The order of the levels of the Hellmann pseudopotential

In the continuum in three dimensions, H = −½∇² + V(r) in atomic units, with V(r) = −1/r + 2e^(−0.1r)/r. A level's label starts with its number of radial nodes plus ℓ + 1. In what order do the lowest levels come, and how short a proof does each step have?

Bounds are rounded outwards (lower ones down, upper ones up), and each staircase's heights away from the curve that it bounds, sometimes with an extra margin. Gaps between levels come from the printed numbers.

At a fixed energy ε, w = √r times the radial function obeys w″ = Qw in the variable ln r, with Q = (ℓ + ½)² + 2r²(V − ε). By Sturm's theorem its zeros count the sector's levels below ε, and raising Q can only remove zeros. So a staircase above Q can prove that one level is below ε, and a staircase below Q that the next is above. The table lists consecutive levels from a validated integration, with the running number of states, not counting spin. It then gives the gap to the next level, between the middles of their intervals and relative to the lower one's binding energy, a separating ε, and the fewest steps found for the two staircases, with at most 60 each and round radii.

level | E between | states | gap | ε | steps
1s | −0.03045 and −0.03044 | 1 | 8.5% | −0.029 | 12 + 9
2p | −0.02787 and −0.02786 | 4 | 14% | −0.026 | 9 + 4
3d | −0.02391 and −0.02390 | 9 | 13% | −0.023 | 14 + 10
2s | −0.02091 and −0.02090 | 10 | 5.9% | −0.02 | 24 + 24
4f | −0.019675 and −0.019674 | 17 | 2.3% | – | none found
3p | −0.019219 and −0.019218 | 20 | 13% | −0.018 | 17 + 11
4d | −0.016659 and −0.016658 | 25 | 5.4% | −0.016 | 25 + 25
5g | −0.015762 and −0.015761 | 34 | 5.8% | −0.0155 | 29 + 32
3s | −0.014849 and −0.014848 | 35 | – | – | –

Two of these pairs of staircases are written out below. On a step of height ±k², let a be k times its length in ln r. Then y = w′/w becomes k(y + k tanh a)/(k + y tanh a) for +k², and k(y − k tan a)/(k + y tan a) for −k². A finite first step starts w at y = k, and the last step adds a zero if it's entered with y < −k. A wall is an infinitely high step, which starts w at zero or ends the count. Each row gives the radius where a step ends, its height (proved in interval arithmetic), a, the new y and the zeros so far. The proof itself uses unrounded a and y.

For 1s < −0.029, Q = 0.25 − 2r + 0.058r² + 4r e^(−0.1r), and a staircase above Q must give at least one zero:
r | height | a | y | zeros
9.6 | 3.92 | – | 1.980 | 0
12 | 1.1 | 0.2340 | 1.549 | 0
14 | −0.94 | 0.1495 | 1.131 | 0
16 | −2.57 | 0.2141 | 0.6783 | 0
18.5 | −3.98 | 0.2896 | 0.07607 | 0
25 | −5.26 | 0.6906 | −1.771 | 0
28 | −3.46 | 0.2108 | −2.723 | 0
31 | −0.42 | 0.06596 | −3.829 | 0
34 | 3.84 | 0.1810 | −5.349 | 0
39 | 13.63 | 0.5065 | −11.22 | 0
53 | 58.24 | 2.341 | 8.412 | 1
∞ | wall | – | – | 1

For 2p > −0.029, Q = 2.25 − 2r + 0.058r² + 4r e^(−0.1r), and a staircase below Q must give no zeros:
r | height | a | y | zeros
10.5 | 2.24 | – | 1.497 | 0
13 | 0.22 | 0.1002 | 1.171 | 0
15 | −1.32 | 0.1644 | 0.8383 | 0
17.5 | −2.83 | 0.2593 | 0.3462 | 0
27.5 | −3.93 | 0.8960 | −1.750 | 0
31 | −1.86 | 0.1634 | −2.504 | 0
35 | 1.57 | 0.1521 | −3.315 | 0
41 | 7.52 | 0.4339 | −4.336 | 0
∞ | 20.46 | – | k ≈ 4.523 | 0

For 3d < −0.023, Q = 6.25 − 2r + 0.046r² + 4r e^(−0.1r), and a staircase above Q must give at least one zero:
r | height | a | y | zeros
11 | 9.72 | – | 3.118 | 0
13.5 | 4.47 | 0.4330 | 2.485 | 0
15.5 | 1.64 | 0.1769 | 2.022 | 0
17.5 | −0.53 | 0.08835 | 1.571 | 0
19.5 | −2.49 | 0.1708 | 1.109 | 0
21.5 | −4.16 | 0.1991 | 0.6282 | 0
23.5 | −5.46 | 0.2078 | 0.1282 | 0
30 | −6.37 | 0.6163 | −1.602 | 0
33 | −4.78 | 0.2084 | −2.443 | 0
36 | −2.19 | 0.1288 | −3.351 | 0
40 | 2.79 | 0.1760 | −4.703 | 0
46 | 13.44 | 0.5124 | −7.533 | 0
58 | 45.7 | 1.567 | 62.81 | 1
∞ | wall | – | – | 1

For 2s > −0.023, Q = 0.25 − 2r + 0.046r² + 4r e^(−0.1r), and a staircase below Q must give at most one zero:
r | height | a | y | zeros
1.1 | 0.2 | – | 0.4472 | 0
7.5 | 2 | 2.715 | 1.408 | 0
10 | −0.5 | 0.2034 | 0.8946 | 0
12 | −2.7 | 0.2996 | 0.3313 | 0
14.5 | −5.5 | 0.4438 | −0.7344 | 0
17.5 | −8.6 | 0.5515 | −3.001 | 0
36 | −13 | 2.601 | −0.5568 | 1
42 | −8.3 | 0.4441 | −2.123 | 1
50 | −0.1 | 0.05514 | −3.400 | 1
∞ | 16.5 | – | k ≈ 4.062 | 1